An exciton in a dielectric quantum well

Both carriers lie in the midplane of a slab of width L = 0.25, with 7/3 times its surroundings' permittivity, so v = 1/r + 2Σ 0.4ⁿ/√(r² + 0.0625n²) over n ≥ 1. In excitonic units the relative motion in the continuum plane has H = −½∇² + V, with V = −v. Enclose E, the lowest level with angular momentum m = 3.

Bounds are rounded outwards (lower ones down, upper ones up), and coefficients so as to lower each tangent and raise the parabola. Gaps and percentages come from the printed numbers.

On radial functions, with measure r dr, H = −½(d²/dr² + (1/r)d/dr) + 4.5/r² + V. Near 0, v ≈ 1/r + 4.087, and far out v ≈ (7/3)/r − (35/216)/r³. Since V ≥ −(7/3)/r, the Coulomb level with no nodes, n = 7/2, gives E ≥ −(7/3)²/(2·3.5²) = −2/9. V is convex in 1/r, so it lies above its tangent at r = 5.2, −0.0023 − 2.317/r. Hence E ≥ −0.0023 − 2.317²/(2·3.5²) ≥ −0.2215. V is concave in r², so it lies below the parabola −0.4988 + 0.003388r² that touches at r = 7. Its frequency is ω = √0.006776, so E ≤ −0.4988 + 4ω ≤ −0.1695.

The positive function ψ = r³ (r + 0.96)^(0.02496) exp(−0.666r) has
  Hψ/ψ = V − 0.221778 + 2.24/r + 0.10762336/(r + 0.96) + 0.0121684992/(r + 0.96)².
Interval arithmetic shows that this exceeds −0.223 everywhere, so by Barta's theorem E does too.
Some values, each from the unrounded v:
r | r·v | V | tangent | parabola | Hψ/ψ
0.2 | 1.67 | −8.33 | −11.6 | −0.499 | 2.75
0.6 | 2.10 | −3.51 | −3.86 | −0.498 | 0.0786
2 | 2.30 | −1.15 | −1.16 | −0.485 | −0.213
3 | 2.32 | −0.772 | −0.775 | −0.468 | −0.219
5 | 2.33 | −0.465 | −0.466 | −0.414 | −0.221
6 | 2.33 | −0.388 | −0.388 | −0.377 | −0.221
9 | 2.33 | −0.259 | −0.260 | −0.224 | −0.221
20 | 2.33 | −0.117 | −0.118 | 0.856 | −0.221
30 | 2.33 | −0.0778 | −0.0795 | 2.55 | −0.221

Temple's E ≥ ⟨H⟩ − variance/(ρ − ⟨H⟩) needs a floor ρ under all but one level of m = 3. The tangent at r = 8.6, with n = 9/2, gives −0.0006 − 2.327²/(2·4.5²) ≥ −0.1344. That is used as ρ. The trial φ = r³ (1 + (187/350)r)exp(−0.82r) has Hφ = r³ (4817/4375 − (314347/1750000)r)exp(−0.82r) + (V + 1/r)φ, so ⟨H⟩ ≈ 0.23246 − 0.45223 = −0.21977, the first term being kinetic, with variance 2.28e-4. Subtracting 2.28e-4/0.0854 gives E ≥ −0.2225.

Lehmann's and Ritz's bounds from r³ (1 + (α − 2/7)r)exp(−αr), with a geometric sequence of α chosen afresh in each row. The moments (uncertified) are Ritz's, and the variance is that of the mixture with the highest Temple bound. Gaps are relative to the binding at the best upper bound.
functions | first α | ratio | ⟨r⟩ | ⟨v⟩ | variance | lower | upper | gap/binding | seconds, given the α
1 | 0.82 | – | 5.78 | 0.452 | 2.3e-4 | −0.2225 | −0.2197 | 0.013 | 0.007
2 | 0.75 | 1.5 | 6.00 | 0.440 | 3.2e-5 | −0.22082 | −0.22049 | 0.0015 | 0.007
3 | 0.75 | 1.5 | 6.03 | 0.439 | 2.8e-6 | −0.220566 | −0.220534 | 1.5e-4 | 0.007
5 | 0.5 | 1.5 | 6.06 | 0.438 | 2.0e-7 | −0.22054886 | −0.22054798 | 4.0e-6 | 0.01
8 | 0.7 | 1.2 | 6.06 | 0.438 | 1.7e-8 | −0.220548398 | −0.220548363 | 1.6e-7 | 0.01

So −0.220548398 ≤ E ≤ −0.220548363. Half of the variance comes from r < 2.2 with one function, and from r < 12 with 8. Relative to the binding energy, the earlier lower bounds fall short of the best upper one by 0.76% (Coulomb), 0.43% (tangent) and 1.1% (Barta).

Some low levels:
m, level | tangent | parabola | lower | upper
0, 1 | −5.23 | −2.124 | −4.55578 | −4.55577
1, 1 | −1.105 | −0.654 | −1.04391 | −1.04389
0, 2 | −1.105 | −0.298 | −0.87503 | −0.87501
2, 1 | −0.4283 | −0.298 | −0.42308 | −0.42307
1, 2 | −0.4283 | −0.1695 | −0.40085 | −0.40082
0, 3 | −0.4283 | −0.1081 | −0.35788 | −0.35784
So 2p lies at least 0.168 below 2s, with which 1/r makes it degenerate. The first two s levels' upper bounds give binding energies in the ratio 5.2, against 9 for 1/r.